Stacking of close-packed layers, with J₁, J₂, J₃, J₅, K and L

An infinite stack of close-packed layers has each layer in position A, B or C, unlike the one below. Let σᵢ = +1 if the step to layer i is A→B, B→C or C→A, and −1 otherwise. The energy is the sum over i of w = −J₁σᵢ₋₁σᵢ − J₂σᵢ₋₂σᵢ − J₃σᵢ₋₃σᵢ − J₅σᵢ₋₅σᵢ − Kσᵢ₋₄σᵢ₋₃σᵢ₋₁σᵢ − Lσᵢ₋₅σᵢ₋₄σᵢ₋₁σᵢ. Bound the least energy per layer, E₀, over all sequences, for (J₁, J₂, J₃, J₅, K, L) = (−2, −2, −2, −1, −1, −2), (4, −2, −1, −3, −1, −2) and (3, −1, −1, −1, 2, 2).

Call a layer h if its two neighbours have the same position, and c otherwise. Then σ changes sign exactly at the h layers, so the letters fix every term. A sequence is a walk v → v′ on 16 states, the last four symbols, and w(x) is the cost of appending x. For any function u, u(v′) − u(v) telescopes, so E₀ ≥ min [w + u(v′) − u(v)] over all steps. Any cycle's mean cost is an upper bound, and the best u reaches the minimum mean cycle.

For (−2, −2, −2, −1, −1, −2), no step is cheaper than appending h to cccc, so E₀ ≥ −2 − 2 − 2 − 1 − 1 − 2 = −10. Howard's policy iteration chooses one step p from each state, at first the cheapest. It keeps the best cycle, reroutes the states that miss it, and solves u(v) = w − (cycle mean) + u(v′) along p. The next round takes the steps of least w + u(v′). The table gives each round's p, after rerouting, and its u.

v | w(c) | w(h) | p₁ | u₁ | p₂ | u₂ | p₃ | u₃ | p₄ | u₄
cccc | 10 | −10 | h | −11 | h | −6 | h | −42/5 | h | −6
ccch | 0 | 0 | c | −2 | h | 2 | h | −4/5 | h | 3/2
cchc | 4 | −4 | h | −3 | c | 6 | h | −8/5 | h | 0
cchh | 6 | −6 | h | −13 | h | 0 | h | −16/5 | h | −1
chcc | 6 | −6 | h | −9 | h | 0 | h | −24/5 | h | −3
chch | 0 | 0 | c | 0 | h | 2 | h | 0 | h | 3/2
chhc | 4 | −4 | h | −9 | h | −2 | h | −24/5 | h | −7/2
chhh | 2 | −2 | h | −8 | h | 4 | h | 2/5 | h | 5/2
hccc | 4 | −4 | h | −5 | c | 0 | c | −2 | h | 0
hcch | −2 | 2 | c | −4 | h | 4 | c | −6/5 | c | 1/2
hchc | 2 | −2 | h | −1 | c | 4 | h | 2/5 | c | 3/2
hchh | 0 | 0 | c | −8 | c | 0 | c | −12/5 | c | −1
hhcc | 4 | −4 | h | −7 | h | 2 | h | −14/5 | h | −1
hhch | −6 | 6 | c | −6 | c | 0 | c | −16/5 | c | −2
hhhc | −2 | 2 | c | −8 | c | 2 | c | −12/5 | c | −1/2
hhhh | 0 | 0 | c | −7 | c | 4 | c | 0 | c | 2

Gaps are relative to the full range of the energy per layer, from the minimum to the maximum mean cycle, 25/2.
Round 1: repeating (ch) = 4H gives E₀ ≤ −1. The worst step, ccch → cchh, gives E₀ ≥ −13 + 2 = −11, a gap of 80%.
Round 2: repeating (hhcchh) = 18R gives E₀ ≤ −2. The worst step, cchc → chch, gives E₀ ≥ −4 + 2 − 6 = −8, a gap of 48%.
Round 3: repeating (hchch) = 10H gives E₀ ≤ −12/5. The worst step, hchc → chcc, gives E₀ ≥ 2 − 24/5 − 2/5 = −16/5, a gap of 6.4%.
Round 4: repeating (hhchcchc) = 8H gives E₀ ≤ −5/2. Take u = u₄. Then no excess Δ = w + u(v′) − u(v) + 5/2 is negative:

v | u | Δ(c) | Δ(h)
cccc | −6 | 25/2 | 0
ccch | 3/2 | 1 | 0
cchc | 0 | 7/2 | 0
cchh | −1 | 6 | 0
chcc | −3 | 23/2 | 0
chch | 3/2 | 5/2 | 0
chhc | −7/2 | 9 | 0
chhh | 5/2 | 3/2 | 0
hccc | 0 | 1/2 | 0
hcch | 1/2 | 0 | 3
hchc | 3/2 | 0 | 1/2
hchh | −1 | 0 | 6
hhcc | −1 | 15/2 | 0
hhch | −2 | 0 | 19/2
hhhc | −1/2 | 0 | 3
hhhh | 2 | 0 | 5/2

Δ vanishes along hhch → hchc → chcc → hcch → cchc → chch → hchh → chhc → hhch, which repeats (cchchhch), the polytype 8H with layers ABCACBCB, so E₀ = (J₂ − K + 2L)/2 = −5/2. No other cycle ties. A cheapest fault, …(cchchhch) chhch (cchchhch)…, pays 1/2 on hchc → chch. Now vary K alone. As E₀ is concave, certificates at the crossings and limits (not shown) prove the whole table.

a ground state | E₀ | range
(ch) = 4H | K | K ≤ −5/2
(cchhhh) = 18R | (K − 5)/3 | −5/2 ≤ K ≤ −7/4
(chchh) = 10H | (−13 − K)/5 | −7/4 ≤ K ≤ −4/3
(cchchhch) = 8H | (−6 − K)/2 | −4/3 ≤ K ≤ 4/3
(cch) = 6H | (−7 − 3K)/3 | K ≥ 4/3

For (4, −2, −1, −3, −1, −2), no step is cheaper than appending c to hhch, so E₀ ≥ −4 − 2 − 1 − 3 − 1 − 2 = −13.

v | w(c) | w(h) | p₁ | u₁ | p₂ | u₂
cccc | 5 | −5 | h | 0 | h | 0
ccch | −7 | 7 | c | 2/5 | c | 2/5
cchc | −3 | 3 | c | 14/5 | c | 14/5
cchh | 1 | −1 | h | 0 | h | 0
chcc | −3 | 3 | c | 6/5 | c | 6/5
chch | −3 | 3 | c | 32/5 | h | 16/5
chhc | 1 | −1 | h | 0 | h | 0
chhh | −7 | 7 | c | −18/5 | c | −18/5
hccc | −5 | 5 | c | −2/5 | c | −2/5
hcch | −5 | 5 | c | 12/5 | c | 12/5
hchc | −1 | 1 | c | 24/5 | c | 24/5
hchh | −9 | 9 | c | −22/5 | c | −22/5
hhcc | −1 | 1 | c | 16/5 | c | 16/5
hhch | −13 | 13 | c | −18/5 | c | −18/5
hhhc | −9 | 9 | c | −6/5 | c | −6/5
hhhh | −5 | 5 | c | −8/5 | c | −8/5

Gaps are relative to the full range, 56/5.
Round 1: repeating (hcccc) = 10H gives E₀ ≤ −23/5. The worst step, chch → hchh, gives E₀ ≥ 3 − 22/5 − 32/5 = −39/5, a gap of 29%.
Round 2: repeating (hcccc) = 10H gives E₀ ≤ −23/5. Take u = u₂. Then no excess Δ = w + u(v′) − u(v) + 23/5 is negative:

v | u | Δ(c) | Δ(h)
cccc | 0 | 48/5 | 0
ccch | 2/5 | 0 | 56/5
cchc | 14/5 | 0 | 8
cchh | 0 | 28/5 | 0
chcc | 6/5 | 0 | 44/5
chch | 16/5 | 16/5 | 0
chhc | 0 | 44/5 | 0
chhh | −18/5 | 0 | 68/5
hccc | −2/5 | 0 | 52/5
hcch | 12/5 | 0 | 36/5
hchc | 24/5 | 0 | 4
hchh | −22/5 | 0 | 72/5
hhcc | 16/5 | 0 | 24/5
hhch | −18/5 | 0 | 84/5
hhhc | −6/5 | 0 | 56/5
hhhh | −8/5 | 0 | 48/5

Δ vanishes along ccch → cchc → chcc → hccc → cccc → ccch, which repeats (cccch), the polytype 10H with layers ABCABCBACB, so E₀ = (J₃ + 5J₅ − 3J₁ − J₂ − K − L)/5 = −23/5. No other cycle ties. A cheapest fault, …(cccch) chhchcccch (cccch)…, pays 8 on cchc → chch. Now vary J₂ alone.

a ground state | E₀ | range
(ch) = 4H | 1 + J₂ | J₂ ≤ −9
(chchh) = 10H | (3J₂ − 13)/5 | −9 ≤ J₂ ≤ −3
(cccch) = 10H | (−25 − J₂)/5 | −3 ≤ J₂ ≤ 5
(cccchhh) = 14H | (−27 − 3J₂)/7 | 5 ≤ J₂ ≤ 12
(c) = 3C | 3 − J₂ | J₂ ≥ 12

For (3, −1, −1, −1, 2, 2), no step is cheaper than appending c to ccch, so E₀ ≥ −3 − 1 − 1 − 1 − 2 − 2 = −10.

v | w(c) | w(h) | p₁ | u₁ | p₂ | u₂
cccc | −4 | 4 | c | 0 | h | 17/2
ccch | −10 | 10 | c | −6 | c | 0
cchc | −8 | 8 | c | 0 | c | 11/2
cchh | −6 | 6 | c | 0 | c | 15/2
chcc | −2 | 2 | c | 4 | c | 9
chch | −4 | 4 | c | 6 | c | 12
chhc | −2 | 2 | c | 2 | c | 9
chhh | −4 | 4 | c | 4 | c | 23/2
hccc | −2 | 2 | c | 2 | h | 13/2
hcch | −4 | 4 | c | 0 | c | 6
hchc | −2 | 2 | c | 6 | c | 23/2
hchh | −4 | 4 | c | 2 | c | 19/2
hhcc | 4 | −4 | h | 0 | h | 13/2
hhch | −2 | 2 | c | 8 | c | 14
hhhc | 0 | 0 | c | 4 | c | 11
hhhh | 2 | −2 | c | 10 | c | 35/2

Gaps are relative to the full range, 17/2.
Round 1: repeating (c) = 3C gives E₀ ≤ −4. The worst step, hccc → ccch, gives E₀ ≥ 2 − 6 − 2 = −6, a gap of 24%.
Round 2: repeating (ccch) = 8H gives E₀ ≤ −9/2. Take u = u₂. Then no excess Δ = w + u(v′) − u(v) + 9/2 is negative:

v | u | Δ(c) | Δ(h)
cccc | 17/2 | 1/2 | 0
ccch | 0 | 0 | 22
cchc | 11/2 | 0 | 19
cchh | 15/2 | 0 | 29/2
chcc | 9 | 0 | 7/2
chch | 12 | 0 | 6
chhc | 9 | 0 | 23/2
chhh | 23/2 | 0 | 29/2
hccc | 13/2 | 9/2 | 0
hcch | 6 | 0 | 10
hchc | 23/2 | 0 | 7
hchh | 19/2 | 0 | 21/2
hhcc | 13/2 | 17/2 | 0
hhch | 14 | 0 | 2
hhhc | 11 | 0 | 15/2
hhhh | 35/2 | 0 | 5/2

Δ vanishes along ccch → cchc → chcc → hccc → ccch, which repeats (ccch), the polytype 8H with layers ABCABACB, so E₀ = (J₃ + J₅ − J₁ − 2L)/2 = −9/2. No other cycle ties. A cheapest fault, …(ccch) cchccch (ccch)…, pays 7/2 on chcc → hcch. Now vary J₅ alone.

a ground state | E₀ | range
(cccch) = 10H | (5J₅ − 13)/5 | J₅ ≤ −14/5
(ccch) = 8H | (J₅ − 8)/2 | −14/5 ≤ J₅ ≤ −2/3
(c) = 3C | −5 − J₅ | J₅ ≥ −2/3